Frustrating spins 1 and 3/2 on a pair of butterflies linked at the wing tips

Sites 1, 2, 6 have spin s = 3/2; sites 3, 4, 5, 7, 8 have spin s = 1. H = Σ J Sᵢ·Sⱼ over 12 bonds:
J = 1 on 3–7, 4–8, 5–6, 5–7, 5–8
J = −1 on 1–3, 1–4, 2–3, 2–4
J = x on 1–2, 6–7, 6–8
As x rises from 0, bound the first point x* at which the ground state's total spin changes.

Bounds are rounded outwards (lower ones down, upper ones up), and the intercepts and slopes of the states' lines are rounded up. Percentages come from the printed bounds.

Write H = A + xB. For x ≤ 0, Lieb–Mattis applies to the sublattices {1…5} and {6,7,8}, of spins 2×3/2 + 3×1 = 6 and 3/2 + 2×1 = 7/2, so S = 5/2. Let E be the lowest energy with S = 5/2, and F that of the other 9 sectors. Certified diagonalization (0.2 s) gives, at x = 0:
S | multiplets | energy ≥ | slope ⟨B⟩ ≤
1/2 | 270 | −9.389 | 0.041
3/2 | 451 | −11.168 | 2.116
5/2 | 499 | −13.029 | 5.154
7/2 | 430 | −12.716 | 4.703
9/2 | 301 | −12.226 | 4.281
11/2 | 172 | −11.449 | 4.268
The 4 sectors left out have energy ≥ −10.300.

Split B into solvable pieces, with S(…) summing spins:
  S₆·S(7,8) ≥ −(3/2)×(2 + 1) = −4.5
  S₁·S₂ ≥ −(3/2)×(3/2 + 1) = −3.75
So B ≥ −4.5 − 3.75 = −8.25. By Weyl, F ≥ −12.716 − 8.25x while E's state at x = 0 gives E ≤ −13.028 + 5.154x, so x* ≥ 0.312/13.404 ≥ 0.0232.

E and F are concave, so they lie above their chords and below their states' lines ⟨A⟩ + x⟨B⟩. The spin holds while one of E's lines is under F's chords, and has changed once one of F's lines is under E's chords. A coarse scan first finds the spin changed at x = 0.5, so start there.
x = 0.5: E ≥ −10.552 with line −10.182 − 0.738x, and F ≥ −11.032 (S = 9/2) with line −11.259 + 0.457x.
  −13.028 + 5.154x minus F's chord is −0.312 at 0 and 0.581 at 0.5, so x* ≥ 0.5×0.312/0.893 ≥ 0.17.
  −11.259 + 0.457x minus E's chord is 1.77 at 0 and −0.4785 at 0.5, so x* ≤ 0.5×1.77/2.2485 ≤ 0.40.
x = 0.3: E ≥ −11.487 with line −13.022 + 5.12x, and F ≥ −11.468 (S = 7/2) with line −12.473 + 3.355x.
  [0, 0.3] is safe: at worst, at 0.3, −11.486 < −11.468.
  −13.022 + 5.12x minus F's chord is −0.018 at 0.3 and 0.57 at 0.5, so x* ≥ 0.3 + 0.2×0.018/0.588 ≥ 0.3061.
  −12.473 + 3.355x minus E's chord is 0.0205 at 0.3 and −0.2435 at 0.5, so x* ≤ 0.3 + 0.2×0.0205/0.264 ≤ 0.3156.
x = 0.32: E ≥ −11.3844 with line −13.0214 + 5.1162x, and F ≥ −11.4019 (S = 7/2) with line −12.4325 + 3.2211x.
  −13.0214 + 5.1162x minus F's chord is −0.01854 at 0.3 and 0.017684 at 0.32, so x* ≥ 0.3 + 0.02×0.01854/0.036224 ≥ 0.3102.
  −12.4325 + 3.2211x minus E's chord is 0.02083 at 0.3 and −0.017348 at 0.32, so x* ≤ 0.3 + 0.02×0.02083/0.038178 ≤ 0.3110.

So 0.3102 ≤ x* ≤ 0.3110. The width is 0.26% of the lower end, and Weyl's bound reached 7.5% of that end. To first order in x, S = 3/2 would cross at (−11.168 + 13.029)/(5.154 − 2.116) ≈ 0.613. Classical spins start to cant near 0.286. Further diagonalization finds a ground state with S = 7/2 at x = 0.312; S = 9/2 at x = 0.5; S = 5/2 at x = 1; S = 7/2 at x = 1.5; S = 5/2 at x = 2, 3, 5 and 10.